Classical Heisenberg spins on the square lattice, with J₁, J₃, J₄ and J₅

The infinite square lattice consists of the integer points (x, y), with metric R² = x² + y². Each site has a classical unit vector S in three dimensions, and H = Σ J Sᵢ·Sⱼ, counting each pair once, with couplings labelled by symmetry class.

class | R² | example | pairs per site
1 | 1 | (0,0) to (1,0) | 2
3 | 4 | (0,0) to (2,0) | 2
4 | 5 | (0,0) to (2,1) | 4
5 | 8 | (0,0) to (2,2) | 2

Bound the ground-state energy per site, E₀, for (J₁, J₃, J₄, J₅) = (−5, 1, −1, 1), (10, 11, −5, 4), (8, 2, −1, 1) and (3, 1, 1, 1).

Upper bounds given as decimals are rounded up. Gaps come from the printed bounds.

The Luttinger–Tisza method relaxes |S| = 1 on every site to ⟨|S|²⟩ = 1 on average. The energy is then a quadratic form in Fourier modes, so E₀ ≥ min λ(k), where λ is Λ = ½ Σ J e^(ik·r), summed over the separations r. Here k·r = ux + vy.
Λ = J₁(cos u + cos v) + J₃(cos 2u + cos 2v) + 2J₄(cos 2u cos v + cos u cos 2v) + 2J₅ cos 2u cos 2v

Symmetric points of the zone give:
k₁ = (0°, 0°): 2J₁ + 2J₃ + 4J₄ + 2J₅
k₂ = (180°, 0°): 2J₃ + 2J₅
k₃ = (180°, 180°): 2J₃ + 2J₅ − 2J₁ − 4J₄

For (−5, 1, −1, 1), in terms of each class's mean C = ⟨Sᵢ·Sⱼ⟩, the energy per site is E = −10C₁ + 2C₃ − 4C₄ + 2C₅ ≥ −18. A squared sum of the spins a, b, c, … of a cluster is never negative, and averaging it over the cluster's symmetry images constrains these means. Brackets give the classes of its pairs.
On the parallelogram a (0,−1), b (0,0), c (2,0), d (2,1) [ab, cd in class 1; bc in 3; ac, bd in 4; ad in 5], ⟨|b + c − a − d|²⟩ = 4 − 4C₁ + 2C₃ − 4C₄ + 2C₅, so L₁ = 2 − 2C₁ + C₃ − 2C₄ + C₅ ≥ 0. So E + 10 = 2L₁ + 6(1 − C₁) ≥ 0.
In floating point, λ = −10, 4, 18 at the symmetric points. The least found is −10, at k₁.
Collinear spins at azimuth k·r on the site at r, with k = (0°, 0°), all at polar angle 90° (as whenever none is given), have C = (1, 1, 1, 1) and E = −10. So E₀ = −10. Relative to the size of the upper bound, the gaps were 80% (bonds) and 0 (squares).

For (10, 11, −5, 4), E = 20C₁ + 22C₃ − 20C₄ + 8C₅ ≥ −70.
On the square a (0,0), b (2,0), c (0,2), d (2,2) [ab, ac, bd, cd in 3; ad, bc in 5], ⟨|a + b + c + d|²⟩ = 4 + 8C₃ + 4C₅, so L₂ = 1 + 2C₃ + C₅ ≥ 0.
On a (1,−1), b (0,0), c (1,0), d (2,0), e (0,1), f (2,1) [ac, bc, be, cd, df in 1; ab, ad, ce, cf in a further class 2, with R² = 2; bd, ef in 3; ae, af, bf, de in 4], ⟨|2a + b + 2c + d − e − f|²⟩ = 12 + 12C₁ + 4C₃ − 12C₄, so L₃ = 3 + 3C₁ + C₃ − 3C₄ ≥ 0. So E + 28 = (23/3)L₂ + (20/3)L₃ + (1/3)(1 + C₅) ≥ 0.
Here λ = 30, 30, 30 at the symmetric points. A numerical search suggests the line k = (2q, q). Along it, with t = cos q, λ = 128t⁶ − 80t⁵ − 144t⁴ + 80t³ + 74t² − 28, which is least at t = 0. The least found is −28, at k = (180°, 90°).
Coplanar spins with k = (180°, 90°) have C = (−1/2, 0, 1/2, −1) and E = −28. So E₀ = −28. The gaps were 150% (bonds) and 0 (squares). The lower bound used only ⟨|S|²⟩ = 1, so it holds for every mode. The uniform mode has eigenvalue 30, so at magnetization M, E ≥ −28 + 58M², and a field h ≥ 116, which adds −hM, saturates the spins.

For (8, 2, −1, 1), E = 16C₁ + 4C₃ − 4C₄ + 2C₅ ≥ −26.
On a (0,0), b (1,0), c (0,1), d (2,1), e (1,2), f (2,2) [ab, ac, df, ef in 1; bc, bd, ce, de in 2; be, cd in 3; ad, ae, bf, cf in 4; af in 5], ⟨|d + e + f − a − b − c|²⟩ = 6 + 8C₁ − 4C₃ − 8C₄ − 2C₅, so L₄ = 3 + 4C₁ − 2C₃ − 4C₄ − C₅ ≥ 0.
On the centred square a (0,0), b (2,0), c (1,1), d (0,2), e (2,2) [ac, bc, cd, ce in 2; ab, ad, be, de in 3; ae, bd in 5], ⟨|a + b − c + d + e|²⟩ = 5 + 8C₃ + 4C₅ − 8C₂ ≥ 0. On a (0,0), b (1,0), c (2,0), d (0,1), e (0,2), f (2,2) [ab, ad, bc, de in 1; bd in 2; ac, ae, cf, ef in 3; be, bf, cd, df in 4; af, ce in 5], ⟨|2a + b + c + d + e + f|²⟩ = 9 + 12C₁ + 12C₃ + 8C₄ + 6C₅ + 2C₂ ≥ 0. Adding these two with weights 1 and 4 cancels C₂ and leaves L₅ = 41 + 48C₁ + 56C₃ + 32C₄ + 28C₅ ≥ 0. So E + 51/4 = (11/5)L₄ + (3/20)L₅ ≥ 0.
Here λ = 18, 6, −6 at the symmetric points. A numerical search suggests the line k = (180°, q). Along it, with t = cos q, λ = 12t² + 6t − 12, which is least at t = −1/4, where it is −51/4. The least found is −51/4, at k = (180°, 104.5°).
Coplanar spins with k = (180°, 104.5°) have C = (−0.6251900, 0.0626901, 0.3121199, −0.8746197) and E ≤ −12.7499. So −51/4 ≤ E₀ ≤ −12.7499. The gaps were 104% (bonds) and 0.00078% (squares, at the level of rounding).

For (3, 1, 1, 1), E = 6C₁ + 2C₃ + 4C₄ + 2C₅ ≥ −14.
On the sites of L₁, ⟨|a + b + c + d|²⟩ = 4 + 4C₁ + 2C₃ + 4C₄ + 2C₅, so L₆ = 2 + 2C₁ + C₃ + 2C₄ + C₅ ≥ 0. So E + 6 = 2L₆ + 2(1 + C₁) ≥ 0.
Here λ = 14, 4, −6 at the symmetric points. The least found is −6, at k₃.
Collinear spins with k = (180°, 180°) have C = (−1, 1, −1, 1) and E = −6. So E₀ = −6. The gaps were 133% (bonds) and 0 (squares).